A ladder of bounds on the lowest ¹Σ⁺, ³Σ⁺ and ³Π levels of Li₃⁷⁺ (line with spacings R and 3R/2, R = 0.8 bohr)

Two electrons move in the continuum around fixed nuclei: Li(1), Li(2) and Li(3) lie on a line in that order, with spacings R and 3R/2, where R = 0.8. In atomic units Ĥ = h₁ + h₂ + 1/r₁₂, with h = −∇²/2 − 3/r_Li(1) − 3/r_Li(2) − 3/r_Li(3). Energies omit the nuclear repulsion, 9/0.8 + 9/1.2 + 9/2 = 23.25. The point group is C∞v, of whose rotations about the z axis only multiples of 45° are used to sort the states. In each of the sectors ¹Σ⁺ (totally symmetric), ³Σ⁺ and ³Π (transforming like x), the levels are E₀ ≤ E₁ ≤ …, with each multiplet counted once. Enclose E₀.

Bounds are rounded outwards (lower ones and ρ down, upper ones up). Percentage gaps come from the printed numbers.

The simplest bound unites the centres. With the hydrogen-like g_A = −∇²/2 − 9/r_A, h = (1/3)g_Li(1) + (1/3)g_Li(2) + (1/3)g_Li(3), so dropping the repulsion and filling each g's shells gives at least −81 for singlets (1s²) and −50.625 for triplets (1s 2s). The states of h below −1.85 are counted by the eigenvalues above 1 of its Birman–Schwinger kernel. Expanding that in 1950 Sturmians, with a bound on the rest, shows that eigenvalue number 32 is at most 0.98, so there are only 31: 11×σ + 6×π + 3×δ + φ. Gaussian orbitals |i⟩ approximate those, and 3×π + 5×σ + δ more allow for correlation. Bounds on their residuals prove h ≥ Σ eᵢ|i⟩⟨i| − 1.85(1 − P), where P projects on all 44. These are the main ones used below, with their radius about the centre of charge, their mean inverse distance from each kind of centre (which shows where they sit) and their e:

orbital | √⟨r²⟩ | ⟨1/r_Li(1)⟩ | ⟨1/r_Li(2)⟩ | ⟨1/r_Li(3)⟩ | e
1σ | 0.687 | 1.91 | 2.67 | 0.75 | −11.178
2σ | 1.04 | 1.40 | 1.17 | 2.04 | −8.818
3σ | 1.06 | 1.72 | 1.69 | 1.69 | −7.739
1π | 1.10 | 0.97 | 1.18 | 0.71 | −5.590
4σ | 1.4 | 0.81 | 1.03 | 0.76 | −4.588
2π | 1.5 | 0.77 | 0.79 | 0.86 | −4.165
3π | 2.1 | 0.60 | 0.70 | 0.52 | −3.084

¹Σ⁺ has 16·17/2 (σ⊗σ) + 9·10/2 (π⊗π) + 4·5/2 (δ⊗δ) + 1·2/2 (φ⊗φ) = 192 configurations. ³Σ⁺ has 16·15/2 (σ⊗σ) + 9·8/2 (π⊗π) + 4·3/2 (δ⊗δ) = 162 configurations. ³Π has 16·9 (σ⊗π) + 9·4 (π⊗δ) + 4·1 (δ⊗φ) = 184 configurations. Without repulsion a configuration has its bare energy, the sum of its e. A state with an electron outside P is only known to lie above −11.178 − 1.85 = −13.028, a ceiling on every bound from these orbitals. Bazley's projection restores part of the repulsion: by Cauchy–Schwarz, 1/r₁₂ is at least the operator that is (Q r₁₂ Q)⁻¹ on a set Q of configurations and 0 elsewhere, so that replacement lowers every level.

Alone in Q, a configuration is lifted by 1/⟨r₁₂⟩, which is less than its true ⟨1/r₁₂⟩, while the others stay at their bare energies. The lowest few are:

sector | configuration | bare | ⟨r₁₂⟩ | bare + 1/⟨r₁₂⟩ | ⟨1/r₁₂⟩
¹Σ⁺ | (1σ)² | −11.178 − 11.178 = −22.356 | 0.7442 | −21.01 | 1.80
¹Σ⁺ | 1σ 2σ | −11.178 − 8.818 = −19.996 | 1.093 | −19.08 | 1.29
¹Σ⁺ | 1σ 3σ | −11.178 − 7.739 = −18.917 | 1.058 | −17.97 | 1.56
¹Σ⁺ | (2σ)² | −8.818 − 8.818 = −17.636 | 1.213 | −16.81 | 1.30
³Σ⁺ | 1σ 2σ | −11.178 − 8.818 = −19.996 | 1.357 | −19.26 | 0.859
³Σ⁺ | 1σ 3σ | −11.178 − 7.739 = −18.917 | 1.210 | −18.09 | 0.969
³Σ⁺ | 2σ 3σ | −8.818 − 7.739 = −16.557 | 1.734 | −15.98 | 0.691
³Σ⁺ | 1σ 4σ | −11.178 − 4.588 = −15.766 | 1.471 | −15.09 | 0.786
³Π | 1σ 1π | −11.178 − 5.590 = −16.768 | 1.213 | −15.94 | 0.968
³Π | 1σ 2π | −11.178 − 4.165 = −15.343 | 1.574 | −14.71 | 0.749
³Π | 2σ 1π | −8.818 − 5.590 = −14.408 | 1.463 | −13.72 | 0.797
³Π | 1σ 3π | −11.178 − 3.084 = −14.262 | 2.029 | −13.77 | 0.619

With Q made of all configurations of the lowest orbitals (41 s in all), each sector's first two levels are bounded as follows:

orbitals | size of Q in ¹Σ⁺ | E₀ ≥ | E₁ ≥ | size of Q in ³Σ⁺ | E₀ ≥ | E₁ ≥ | size of Q in ³Π | E₀ ≥ | E₁ ≥
1 | 1 | −21.013 | −19.996 | 0 | −19.996 | −18.917 | 0 | −16.768 | −15.343
2 | 3 | −20.988 | −19.058 | 1 | −19.260 | −18.917 | 0 | −16.768 | −15.343
3 | 6 | −20.932 | −19.033 | 3 | −19.222 | −18.046 | 0 | −16.768 | −15.343
5 | 7 | −20.921 | −19.033 | 3 | −19.222 | −18.046 | 3 | −15.940 | −15.343
8 | 13 | −20.889 | −19.023 | 7 | −19.217 | −18.037 | 8 | −15.919 | −14.694
12 | 25 | −20.880 | −19.002 | 16 | −19.205 | −18.016 | 14 | −15.916 | −14.692
18 | 47 | −20.867 | −18.999 | 34 | −19.203 | −18.008 | 36 | −15.891 | −14.680
31 | 94 | −20.860 | −18.992 | 73 | −19.200 | −18.001 | 87 | −15.883 | −14.662
37 | 134 | −20.823 | −18.978 | 109 | −19.196 | −17.988 | 131 | −15.874 | −14.641
44 | 192 | −20.772 | −18.956 | 162 | −19.186 | −17.957 | 184 | −15.850 | −14.637

For a normalized ψ of K symmetrized correlated Gaussians, λ = ⟨Ĥ⟩ is an upper bound and r = (Ĥ − λ)ψ is the residual. If λ < ρ ≤ E₁, then (Ĥ − E₀)(Ĥ − ρ) ≥ 0, which gives Temple's E₀ ≥ λ − ‖r‖²/(ρ − λ). Even with half its kinetic energy, h is certified to stay above −16.7. So with T the electrons' kinetic energy and any s > 0, Ĥ + c ≥ (T + s)/2 for c = 33.4 + s/2. Dividing the product by Ĥ + c discounts the residual's short wavelengths, and gives the weighted bound E₀ ≥ λ − μ(ρ + c)/(ρ − λ) for a certified μ ≥ 2⟨r|(T + s)⁻¹|r⟩. Both norms are rounded up far enough to cover the rounding of λ.

¹Σ⁺ has ρ = −18.956, s = 5 and c = 35.9:

K | λ | ‖r‖² | μ | Temple's bound | weighted bound | seconds
4 | −20.340 | 44.3 | 0.515 | −52.4 | −26.646 | 0.3
8 | −20.544 | 30.1 | 0.209 | −39.5 | −22.775 | 0.6
16 | −20.634 | 24.9 | 0.0897 | −35.5 | −21.540 | 1.2
32 | −20.666 | 14.4 | 0.0186 | −29.09 | −20.851 | 2.3
64 | −20.6734 | 6.28 | 0.00255 | −24.34 | −20.6986 | 5.5
128 | −20.67432 | 2.33 | 0.000221 | −22.04 | −20.67650 | 15
256 | −20.674393 | 0.843 | 2.30×10⁻⁵ | −21.165 | −20.674620 | 50

In the last row ρ − λ = 1.718393, so the weighted bound subtracts 2.30×10⁻⁵·16.944/1.718393 ≤ 0.000227.

³Σ⁺ has ρ = −17.957, s = 5 and c = 35.9:

K | λ | ‖r‖² | μ | Temple's bound | weighted bound | seconds
4 | −18.635 | 49.8 | 0.741 | −92.1 | −38.246 | 0.2
8 | −18.951 | 38.0 | 0.368 | −57.2 | −25.594 | 0.4
16 | −19.118 | 28.5 | 0.116 | −43.7 | −20.911 | 1
32 | −19.160 | 14.6 | 0.0237 | −31.3 | −19.514 | 2.1
64 | −19.1699 | 6.24 | 0.00271 | −24.32 | −19.2100 | 5.3
128 | −19.17096 | 2.49 | 0.000233 | −21.23 | −19.17441 | 15
256 | −19.171044 | 0.855 | 2.31×10⁻⁵ | −19.876 | −19.171386 | 52

In the last row ρ − λ = 1.214044, so the weighted bound subtracts 2.31×10⁻⁵·17.943/1.214044 ≤ 0.000342.

³Π has ρ = −14.637, s = 10 and c = 38.4 (its Gaussians also reach ³Φ, which Bazley's bound puts above −13.028):

K | λ | ‖r‖² | μ | Temple's bound | weighted bound | seconds
4 | −15.580 | 24.6 | 0.297 | −41.7 | −23.065 | 0.3
8 | −15.742 | 15.4 | 0.108 | −29.7 | −18.065 | 0.7
16 | −15.806 | 10.6 | 0.0422 | −24.88 | −16.664 | 1.6
32 | −15.824 | 7.49 | 0.0107 | −22.14 | −16.039 | 3.5
64 | −15.8294 | 3.06 | 0.00162 | −18.40 | −15.8617 | 8.5
128 | −15.83002 | 1.29 | 0.000320 | −16.92 | −15.83640 | 24
256 | −15.83012 | 0.518 | 9.19×10⁻⁵ | −16.265 | −15.83196 | 77

In the last row ρ − λ = 1.19312, so the weighted bound subtracts 9.19×10⁻⁵·23.763/1.19312 ≤ 0.00184.

Here are the lower bounds together. In brackets is each one's gap to the best upper bound, relative to the ionization energy (the ion's ground energy, from a separate trial function, less this level's upper bound: −11.171 + 20.674 = 9.503 for ¹Σ⁺, −11.171 + 19.171 = 8.000 for ³Σ⁺, −11.171 + 15.830 = 4.659 for ³Π).

method | ¹Σ⁺ | ³Σ⁺ | ³Π
united centres | −81 (635%) | −50.625 (393%) | −50.625 (747%)
bare | −22.356 (18%) | −19.996 (10%) | −16.768 (20%)
Bazley, one configuration | −21.013 (3.6%) | −19.260 (1.1%) | −15.944 (2.4%)
Bazley, 44 orbitals | −20.772 (1.0%) | −19.186 (0.19%) | −15.850 (0.43%)
Temple | −21.165 (5.2%) | −19.876 (8.8%) | −16.265 (9.3%)
weighted | −20.674620 (0.0024%) | −19.171386 (0.0043%) | −15.83196 (0.039%)
E₀ ∈ | [−20.674620, −20.674393] | [−19.171386, −19.171044] | [−15.83196, −15.83012]

³Σ⁺ − ¹Σ⁺ is in [1.503007, 1.503576], and the first row whose bound on ³Σ⁺ proves that order is "bare". ³Π − ¹Σ⁺ is in [4.842433, 4.844500], and the first row whose bound on ³Π proves that order is "bare". Adding 23.25 for the centres puts ¹Σ⁺ above 2.575, at least 11.575 above separated ground-state Li²⁺ + Li²⁺ + Li³⁺ (−9/2 − 9/2 = −9). Adding 23.25 for the centres puts ³Σ⁺ above 4.078, at least 13.078 above separated ground-state Li²⁺ + Li²⁺ + Li³⁺. The lowest triplet is ³Σ⁺, as the same methods give ³Π ≥ −15.83196, ³Δ ≥ −13.935 and at least −13.028 in every other sector. The last trial functions have these means, which are not bounds (Σ runs over the electrons, and equivalent centres are averaged):

state | kinetic energy | r₁₂ | 1/r₁₂ | Σ1/r_Li(1) | Σ1/r_Li(2) | Σ1/r_Li(3)
¹Σ⁺ | 8.729 | 0.858 | 1.538 | 3.793 | 4.930 | 1.591
³Σ⁺ | 9.503 | 1.47 | 0.777 | 3.129 | 3.575 | 3.113
³Π | 7.241 | 1.31 | 0.891 | 2.826 | 3.682 | 1.479